A lower bound worked in full for the nitromethane radical anion (CH₃NO₂⁻), (3e, 3o)

The model geometry is Cs, with these bond lengths in Å: C–N 1.45; each N–O 1.29; C–H1, C–H2 1.10; C–H3 1.11. Angles: O1–N–C 114°, H3–C–N 111°, H1–C–N 110°. Dihedrals: H3–C–N–O1 −75°, H1–C–N–O1 45°, H2–C–N–O1 165°. H is the Coulomb Hamiltonian of 3 electrons in the 3 natural orbitals of a ²A′ CASSCF/cc-pVDZ solution, with 15 inner orbitals (9 a′, 6 a″) kept full.

Orbitals (Cs labels; main atomic weights):
1 (a′): σ(C–H3); H3 1s 44%, C 2p 44%
2 (a′): π*(N–O); N 2p 51%, O 2p 40%
3 (a′): σ*(C–H3); H3 1s 50%, C 2p 31%

With E_pq = Σ_σ a†_pσ a_qσ, and leaving out the constant energy of the nuclei and inner orbitals, H = Σ h_pq E_pq + ½ Σ (pq|rs)(E_pq E_rs − δ_qr E_ps). The integrals below, rounded to whole millihartrees (mEh), define this finite model, whose lower bounds say nothing about the continuum. Those not related to them by permutation symmetry are zero.
h₁₁ = −1368, h₂₂ = −586, h₃₃ = −515, h₁₂ = −8, h₁₃ = −40, h₂₃ = 63
(11|11) = 666, (22|22) = 504, (33|33) = 696, (11|22) = 257, (11|33) = 654, (22|33) = 260
(12|12) = 10, (13|13) = 164, (23|23) = 13
(11|12) = 34, (11|13) = 9, (11|23) = −42, (12|13) = −19, (12|22) = −27, (12|23) = −8, (12|33) = 34, (13|22) = 27, (13|23) = 18, (13|33) = 7, (22|23) = 37, (23|33) = −45

Enclose its lowest doublet energy E by a trial state and a certificate short enough to check.

Energy bounds are rounded outwards (lower ones down, upper ones up), and floors on eigenvalues and the certificate's constant are rounded down. Gaps come from the printed energies.

The determinant Φ with occupations |210⟩ has E₀ = 2h₁₁ + h₂₂ + (11|11) + 2(11|22) − (12|12) = −2152. These orthogonal functions have its spin:
E₃₁²Φ/2, with coupling to Φ (13|13) = 164, lies −2h₁₁ + 2h₃₃ − (11|11) + (33|33) − 2(11|22) + 2(22|33) + (12|12) − (23|23) = 1739 above it
E₂₁E₃₁Φ, with coupling to Φ (12|13) = −19, lies −2h₁₁ + h₂₂ + h₃₃ − (11|11) + (22|22) − 2(11|22) + 2(22|33) + (12|12) − (23|23) = 1476 above it
E₃₁E₃₂Φ, with coupling to Φ (13|23) = 18
On Φ and these, H − E₀ has the lower triangle [0; 164, 1739; −19, 55, 1476; 18, −42, 8, 1594]. The coefficients 1, −0.09, 0.02, −0.01 give E ≤ −2152 − 16.0811/1.0086 ≤ −2167.94. Full CI, which is numerically exact, gives E ≤ −2168.167, so the correlation energy E₀ − E is 16.167 mEh.

On 3 electrons, H is a sum over pairs of K = (h + h′)/2 + v, where h and h′ act on the pair's two electrons and v is their repulsion. A doublet has on average 1.5 singlet and 1.5 triplet pairs. Each costs at least K's lowest eigenvalue for its spin (the D condition). The normalized pair 11 has 2×(−1368)/2 + 666 = −702.0, and 12 has (−1368 − 586)/2 + 257 ± 10. Here are K's blocks, as rounded lower triangles, each with a floor on its eigenvalues that was proved by exact elimination.
Singlet 11, 12, 13, 22, 23, 33: [−702.0; 42.4, −710.0; −15.6, −29.5, −123.5; 10.0, −43.8, −11.3, −82.0; −26.9, −1.0, 48.0, 96.9, −277.5; 164.0, 25.5, −18.4, 13.0, −19.1, 181.0] ≥ −762.9
Triplet 12, 13, 23: [−730.0; 8.5, −451.5; −15.0, 12.0, −303.5] ≥ −730.9
So E ≥ −1.5×762.9 − 1.5×730.9 = −2240.7, a gap of 449% of the correlation energy.

Holes give the Q condition. The full shell has the Fock elements F₁₁ = −1368 + 666 + 2×257 − 10 + 2×654 − 164 = 946, F₂₂ = −586 + 504 + 2×257 − 10 + 2×260 − 13 = 929, F₃₃ = −515 + 696 + 2×654 − 164 + 2×260 − 13 = 1832, F₁₂ = 49, F₁₃ = 38 and F₂₃ = −10, and the energy tr(h + F) = 1238. Its 3 holes have −F for h and the same repulsion, and form 1.5 singlet and 1.5 triplet pairs.
Singlet 11, 12, 13, 22, 23, 33: [−280.0; 13.4, −670.5; −14.1, −56.0, −571.0; 10.0, −72.8, −11.3, −425.0; −26.9, 0, 27.5, 59.4, −1107.5; 164.0, 25.5, −17.0, 13.0, −56.6, −1136.0] ≥ −1199.2
Triplet 12, 13, 23: [−690.5; −18.0, −899.0; −16.0, −8.5, −1133.5] ≥ −1134.5
So E ≥ 1238 − 1.5×1199.2 − 1.5×1134.5 ≥ −2262.6, a gap of 584%.

Subtracting squares first does better. Let γ_pq = ⟨E_pq⟩ and Γ_pq,rs = Σ_στ ⟨a†_pσ a†_qτ a_sτ a_rσ⟩ = Γ_qp,sr = Γ_rs,pq in a real state, so that ⟨H⟩ = Σ h_pq γ_pq + ½ Σ (pr|qs) Γ_pq,rs. ‖B‖² is ⟨B†B⟩ summed over any spin components, P†_pq = a†_p↑a†_q↓ + a†_q↑a†_p↓ (one term if p = q), and σ_pq = a†_p σ a_q with Pauli's matrices.
s₁ = ‖P†₁₁ + 0.13P†₁₂ + 0.1P†₃₃ − 0.02P†₂₃‖² = 1.0446 − 1.0169γ₁₁ − 0.0173γ₂₂ − 0.0104γ₃₃ − 0.26γ₁₂ + 0.0052γ₁₃ + 0.004γ₂₃ + 0.5Γ₁₁,₁₁ + 0.0169Γ₁₂,₁₂ + 0.0169Γ₁₂,₂₁ + 0.0004Γ₂₃,₂₃ + 0.0004Γ₂₃,₃₂ + 0.005Γ₃₃,₃₃ + 0.26Γ₁₁,₁₂ − 0.04Γ₁₁,₂₃ + 0.1Γ₁₁,₃₃ − 0.0052Γ₁₂,₂₃ − 0.0052Γ₁₂,₃₂ + 0.026Γ₁₂,₃₃ − 0.004Γ₂₃,₃₃
s₂ = ‖σ₁₁ + 0.21σ₁₂‖² = 3γ₁₁ + 0.1323γ₂₂ + 1.26γ₁₂ − 3Γ₁₁,₁₁ − 0.0882Γ₁₂,₁₂ − 0.0441Γ₁₂,₂₁ − 1.26Γ₁₁,₁₂
s₃ = ‖P†₁₃ − 0.19P†₁₁ − 0.15P†₁₂‖² = 2.0811 − 1.0586γ₁₁ − 0.0225γ₂₂ − γ₃₃ − 0.057γ₁₂ + 0.38γ₁₃ + 0.3γ₂₃ + 0.01805Γ₁₁,₁₁ + 0.0225Γ₁₂,₁₂ + 0.0225Γ₁₂,₂₁ + Γ₁₃,₁₃ + Γ₁₃,₃₁ + 0.057Γ₁₁,₁₂ − 0.38Γ₁₁,₁₃ − 0.3Γ₁₂,₁₃ − 0.3Γ₁₂,₃₁
s₄ = ‖σ₁₃ − 0.1σ₃₁ + 0.03σ₂₂‖² = 0.03γ₁₁ + 0.0027γ₂₂ + 3γ₃₃ − 2.02Γ₁₃,₁₃ − 1.01Γ₁₃,₃₁ − 0.0027Γ₂₂,₂₂ + 0.6Γ₁₁,₃₃ − 0.108Γ₁₂,₂₃ − 0.054Γ₁₂,₃₂
s₅ = ‖P†₂₂ + 0.17P†₁₁‖² = 1.0289 − 0.0289γ₁₁ − γ₂₂ + 0.01445Γ₁₁,₁₁ + 0.5Γ₂₂,₂₂ + 0.17Γ₁₁,₂₂

In ⟨H⟩ − 808s₁ − 79.1s₂ − 117.7s₃ − 79.4s₄ − 77.5s₅, these coefficients change:
constant: −1.0446×808 − 2.0811×117.7 − 1.0289×77.5 ≥ −1168.73
γ₁₁: −1368 + 1.0169×808 − 3×79.1 + 1.0586×117.7 − 0.03×79.4 + 0.0289×77.5 ≈ −659.19
γ₂₂: −586 + 0.0173×808 − 0.1323×79.1 + 0.0225×117.7 − 0.0027×79.4 + 77.5 ≈ −502.55
γ₃₃: −515 + 0.0104×808 + 117.7 − 3×79.4 ≈ −627.1
γ₁₂: −16 + 0.26×808 − 1.26×79.1 + 0.057×117.7 ≈ 101.12
γ₁₃: −80 − 0.0052×808 − 0.38×117.7 ≈ −128.93
γ₂₃: 126 − 0.004×808 − 0.3×117.7 ≈ 87.46
Γ₁₁,₁₁: 333 − 0.5×808 + 3×79.1 − 0.01805×117.7 − 0.01445×77.5 ≈ 163.06
Γ₁₂,₁₂: 257 − 0.0169×808 + 0.0882×79.1 − 0.0225×117.7 ≈ 247.67
Γ₁₂,₂₁: 10 − 0.0169×808 + 0.0441×79.1 − 0.0225×117.7 ≈ −2.82
Γ₁₃,₁₃: 654 − 117.7 + 2.02×79.4 ≈ 696.69
Γ₁₃,₃₁: 164 − 117.7 + 1.01×79.4 ≈ 126.49
Γ₂₂,₂₂: 252 + 0.0027×79.4 − 0.5×77.5 ≈ 213.46
Γ₂₃,₂₃: 260 − 0.0004×808 ≈ 259.68
Γ₂₃,₃₂: 13 − 0.0004×808 ≈ 12.68
Γ₃₃,₃₃: 348 − 0.005×808 = 343.96
Γ₁₁,₁₂: 68 − 0.26×808 + 1.26×79.1 − 0.057×117.7 ≈ −49.12
Γ₁₁,₁₃: 18 + 0.38×117.7 ≈ 62.73
Γ₁₁,₂₂: 10 − 0.17×77.5 ≈ −3.18
Γ₁₁,₂₃: −38 + 0.04×808 = −5.68
Γ₁₁,₃₃: 164 − 0.1×808 − 0.6×79.4 = 35.56
Γ₁₂,₁₃: −84 + 0.3×117.7 = −48.69
Γ₁₂,₂₃: −16 + 0.0052×808 + 0.108×79.4 ≈ −3.22
Γ₁₂,₃₁: −38 + 0.3×117.7 = −2.69
Γ₁₂,₃₂: 54 + 0.0052×808 + 0.054×79.4 ≈ 62.49
Γ₁₂,₃₃: 36 − 0.026×808 ≈ 14.99
Γ₂₃,₃₃: −90 + 0.004×808 ≈ −86.77
Sharing each, unrounded, among its equal moments gives new integrals, and a new K.
Singlet 11, 12, 13, 22, 23, 33: [−333.08; 1.02, −336.01; −1.23, −3.83, 180.04; −3.18, −2.43, −11.31, −75.62; −4.02, −2.60, 77.28, 83.25, −292.47; 35.56, 10.60, −35.68, 13.00, −30.43, 60.82] ≥ −336.42
Triplet 12, 13, 23: [−330.38; −1.14, −72.95; −0.62, 41.28, −317.82] ≥ −330.43
So E ≥ −1168.73 − 1.5×336.42 − 1.5×330.43 ≥ −2169.01, a gap of 5.2%, and with the short trial state −2169.01 ≤ E ≤ −2167.94.

What each square buys, with the weights optimized afresh each time:
square | E ≥ with those up to it | E ≥ with all but it
s₁ | −2232.0 | −2224.2
s₂ | −2175.7 | −2183.8
s₃ | −2172.3 | −2175.7
s₄ | −2170.4 | −2171.7
s₅ | −2169.0 | −2170.4

A semidefinite program over all squares of aa, a†a† and a†a (DQG) certifies −2168.196 (a gap of 0.18%, in 0.02 s). Adding T1 and T2′, the sums of two squares of cubic operators whose three-electron terms cancel, gives −2168.168 (exact but for rounding).